Ground-state bootstrap of an anharmonic well in a magnetic field

A spinless particle of unit mass and charge moves in ℝ², with ħ = 1, in a uniform field B = 2 across the plane. H = ½(p − A)² + V, with A = ½B(−y, x) and
  V = −0.5(x² + y²) + 0.5(x² + y²)² − x²y² − 0.25x².
Bound the ground energy E₀ on both sides.

Bounds, including those on V and trial energies, are rounded outwards (lower ones down, upper ones up). Widths, growth factors and percentages come from the printed numbers, and keep two significant digits.

Expanded,
  H = 0.5p_x² + 0.5p_y² − xp_y + yp_x + 0.5x⁴ + 0.5y⁴ − 0.25x².
Means are averaged over the symmetries (x, y) → (−x, −y); y → −y with complex conjugation. The equations of motion are
  i[H, x] = p_x + y
  i[H, y] = p_y − x
  i[H, p_x] = p_y − 2x³ + 0.5x
  i[H, p_y] = −p_x − 2y³
and stationarity gives
  O = xy: ⟨xp_y⟩ + ⟨yp_x⟩ − ⟨x²⟩ + ⟨y²⟩ = 0
  O = xp_x: ⟨p_x²⟩ + ⟨xp_y⟩ + ⟨yp_x⟩ − 2⟨x⁴⟩ + 0.5⟨x²⟩ = 0
  O = yp_y: ⟨p_y²⟩ − ⟨xp_y⟩ − ⟨yp_x⟩ − 2⟨y⁴⟩ = 0
  O = p_xp_y: −⟨p_x²⟩ + ⟨p_y²⟩ − 2⟨x³p_y⟩ − 2⟨y³p_x⟩ + 0.5⟨xp_y⟩ = 0
No operator lowers the ground energy, so ⟨O†[H, O]⟩ ≥ 0:
  O = x − iy: −⟨xp_y⟩ + ⟨yp_x⟩ + ⟨x²⟩ + ⟨y²⟩ + 1 ≥ 0
  O = p_x + ip_y: −⟨p_x²⟩ − ⟨p_y²⟩ + 2⟨x³p_y⟩ − 2⟨y³p_x⟩ − 0.5⟨xp_y⟩ + 3⟨x²⟩ + 3⟨y²⟩ − 0.25 ≥ 0
  O = p_x − ip_y: ⟨p_x²⟩ + ⟨p_y²⟩ − 2⟨x³p_y⟩ + 2⟨y³p_x⟩ + 0.5⟨xp_y⟩ + 3⟨x²⟩ + 3⟨y²⟩ − 0.25 ≥ 0
  O = p_x − ix: −⟨p_x²⟩ + ⟨xp_y⟩ − ⟨yp_x⟩ − 2⟨x⁴⟩ + 3.5⟨x²⟩ + 0.25 ≥ 0
  O = p_y − iy: −⟨p_y²⟩ + ⟨xp_y⟩ − ⟨yp_x⟩ − 2⟨y⁴⟩ + 3⟨y²⟩ + 0.5 ≥ 0

The lowest Landau level and V ≥ −0.407, which a sum of squares proves, give E₀ ≥ 0.593. With mixed moments, H equals 0.56 + Σ v†Gv, where the positive pivots of G's Gaussian elimination show that it is a sum of squares:
  v = (y², x², 1), G = [0.5, 0, −0.2595; 0, 0.5, −0.38; −0.2595, −0.38, 0.448], pivots ≈ 0.50, 0.50, 0.025
    v†Gv = 0.5x⁴ + 0.5y⁴ − 0.76x² − 0.519y² + 0.448
  v = (p_y, ip_x, iy, x), G = [0.5, −0.493, −0.506, −0.5; −0.493, 0.5, 0.5, 0.502; −0.506, 0.5, 0.519, 0.507; −0.5, 0.502, 0.507, 0.51], pivots ≈ 0.50, 0.014, 0.0068, 0.0042
    v†Gv = 0.5p_x² + 0.5p_y² − xp_y + yp_x + 0.51x² + 0.519y² − 1.008
So E₀ ≥ 0.56.

By themselves, squares O†O with O above weight 2 add nothing, since their leading terms can't cancel. They count in the rows that impose both ⟨O†O⟩ ≥ 0 and ⟨O†[H, O]⟩ ≥ 0. The weights are 1 for x and y and 2 for each momentum. The table has the least and greatest ⟨H⟩ that the constraints allow, for all O up to a weight, from exactly checked semidefinite duals. The width between them is relative to E₀ − min V ≈ 1.37.

constraints | free moments | lower | upper | width | seconds
squares only | 9 | 0.593 | none | — | 0.02
both, weight 2 | 7 | 0.593 | 1.30 | 0.52 | 0.04
both, weight 3 | 15 | 0.9513 | 1.08 | 0.094 | 0.06
both, weight 4 | 24 | 0.95932 | 0.9651 | 0.0042 | 0.1
both, weight 5 | 39 | 0.95942930 | 0.959462 | 2.4×10⁻⁵ | 0.5
both, weight 6 | 55 | 0.95943019 | 0.95943035 | 1.2×10⁻⁷ | 2

A trial state with 46 oscillator states a mode gives E₀ ≤ 0.95943021. With constraints left out at weight 4, each bound's distance from the opposite end of the best interval, [0.95943019, 0.95943021], grows by the factor in brackets:

restriction | lower | upper
momenta appear in no product | 0.905 (×490) | 1.30 (×60)
no product of two momenta | 0.95846 (×8.8) | 0.992 (×5.7)
no O above weight 2 mixes variables | 0.9545 (×45) | 0.994 (×6.1)
⟨O†[H, O]⟩ ≥ 0 only to weight 3, stationarity kept | 0.9513 (×74) | 1.08 (×21)
⟨O†O⟩ only to weight 3 | 0.9543 (×47) | 1.038 (×14)

With ⟨H⟩ at most the trial state's energy, the constraints bound other means, beside uncertified values.

mean of | certified at weight 4 | an optimum with squares only
L = xp_y − yp_x | [0.0195, 0.0212] | 0.25
x² + y² | [0.7758, 0.7775] | 1.25
x² − y² | [0.0699, 0.0718] | 0.25
(x² + y²)² | [1.1097, 1.1139] | 1.56

The trial states (x + iy)ᵐ exp(−(x² + y²)/4v) have energies
  m = 0: 0.25/v − 0.25v + 3v² ≤ 0.994 at v = 0.36
  m = 1: 0.5/v − 1 − 0.5v + 9v² ≤ 1.323 at v = 0.31
At B = 0, weight 4 and a trial state put the ground energy in [0.537094, 0.537180], so the diamagnetic shift is in [0.4222501, 0.4223363]. Keeping the zero-field state adds B²⟨x² + y²⟩/8 ≈ 0.4834, which is 14% above the shift's upper bound. In other fields, at weight 4:

B | E₀ | ⟨xp_y − yp_x⟩
1 | [0.6518, 0.6580] | [0.007, 0.018]
3 | [1.3825, 1.3895] | [0.031, 0.091]
4 | [1.8583, 1.8653] | [0.07, 0.34]